A particle in a wavy disc with the harmonics 4 and 5

A hard wall follows (ρ cos t, ρ sin t), with ρ = 1 − 0.05 cos 4t + 0.05 cos 5t. Bound the lowest eigenvalue λ of the continuum −∇² inside.

Bounds, including those on the sums u and v, are rounded outwards (lower ones down, upper ones up). Percentages come from the printed bounds.

The area is 1.0025π, so Faber–Krahn gives λ ≥ 5.768. In polar coordinates, these two sums solve −∇²ψ = k²ψ exactly, for k = 2.4 and 2.47:

u = J₀(2.4r) − 0.97 J₄(2.4r) cos 4θ + 3.8 J₅(2.4r) cos 5θ
v = J₀(2.47r) + 0.05 J₁(2.47r) cos θ − 0.01 J₃(2.47r) cos 3θ − 0.81 J₄(2.47r) cos 4θ + 3.2 J₅(2.47r) cos 5θ

Along the part of the wall that symmetry doesn't repeat, with each term rounded to three decimals and left out if that gives zero:

t | r | u on the wall | v on the wall
0° | 1.000 | 0.003 − 0.062 + 0.062 = 0.003 | −0.033 + 0.025 − 0.002 − 0.057 + 0.059 = −0.008
15° | 0.988 | 0.018 − 0.030 + 0.015 = 0.003 | −0.018 + 0.025 − 0.001 − 0.028 + 0.014 = −0.008
30° | 0.982 | 0.026 + 0.029 − 0.049 = 0.006 | −0.010 + 0.022 + 0.027 − 0.047 = −0.008
45° | 1.015 | −0.016 + 0.066 − 0.047 = 0.003 | −0.051 + 0.018 + 0.002 + 0.060 − 0.045 = −0.016
60° | 1.050 | −0.058 + 0.037 + 0.038 = 0.017 | −0.094 + 0.012 + 0.002 + 0.034 + 0.037 = −0.009
75° | 1.023 | −0.026 − 0.034 + 0.066 = 0.006 | −0.062 + 0.006 + 0.002 − 0.031 + 0.063 = −0.022
90° | 0.950 | 0.066 − 0.052 = 0.014 | 0.031 − 0.048 = −0.017
105° | 0.927 | 0.097 − 0.024 − 0.042 = 0.031 | 0.062 − 0.007 − 0.001 − 0.022 − 0.041 = −0.009
120° | 1.000 | 0.003 + 0.031 − 0.031 = 0.003 | −0.033 − 0.013 − 0.002 + 0.029 − 0.030 = −0.049
135° | 1.085 | −0.099 + 0.082 + 0.063 = 0.046 | −0.134 − 0.016 − 0.002 + 0.075 + 0.060 = −0.017
150° | 1.068 | −0.080 + 0.039 + 0.072 = 0.031 | −0.115 − 0.020 + 0.036 + 0.069 = −0.030
165° | 0.962 | 0.051 − 0.027 − 0.013 = 0.011 | 0.015 − 0.025 + 0.001 − 0.025 − 0.013 = −0.047
180° | 0.900 | 0.133 − 0.043 − 0.038 = 0.052 | 0.098 − 0.028 + 0.002 − 0.040 − 0.037 = −0.005

A fine grid with a bound on the second derivative proves u ≥ 0.0018 and v ≤ −0.0047 on the whole wall. As v(0) = 1, a nodal domain of v lies inside, so λ ≤ 2.47² = 6.1009. If u were negative somewhere inside, that nodal domain would have the level 2.4², and so by Faber–Krahn an area of at least 1.004π. The area 1.0025π is too small. So u is positive, and by Barta λ ≥ 2.4² = 5.76, which falls short of the first bound. Linear programs for the coefficients, which must leave a margin for the gaps in the grid, give:

highest order | lower | upper | gap/upper | time
0 | 4.83 | 7.14 | 32% | 0.2 s
1 | 5.07 | 6.65 | 24% | 0.3 s
2 | 5.11 | 6.59 | 22% | 0.3 s
4 | 5.29 | 6.47 | 18% | 0.4 s
7 | 5.78 | 6.04 | 4.3% | 0.6 s
11 | 5.871 | 5.949 | 1.3% | 0.8 s
17 | 5.896 | 5.925 | 0.49% | 1.0 s

The best lower bound, 5.896, beats Faber–Krahn by 2.2%.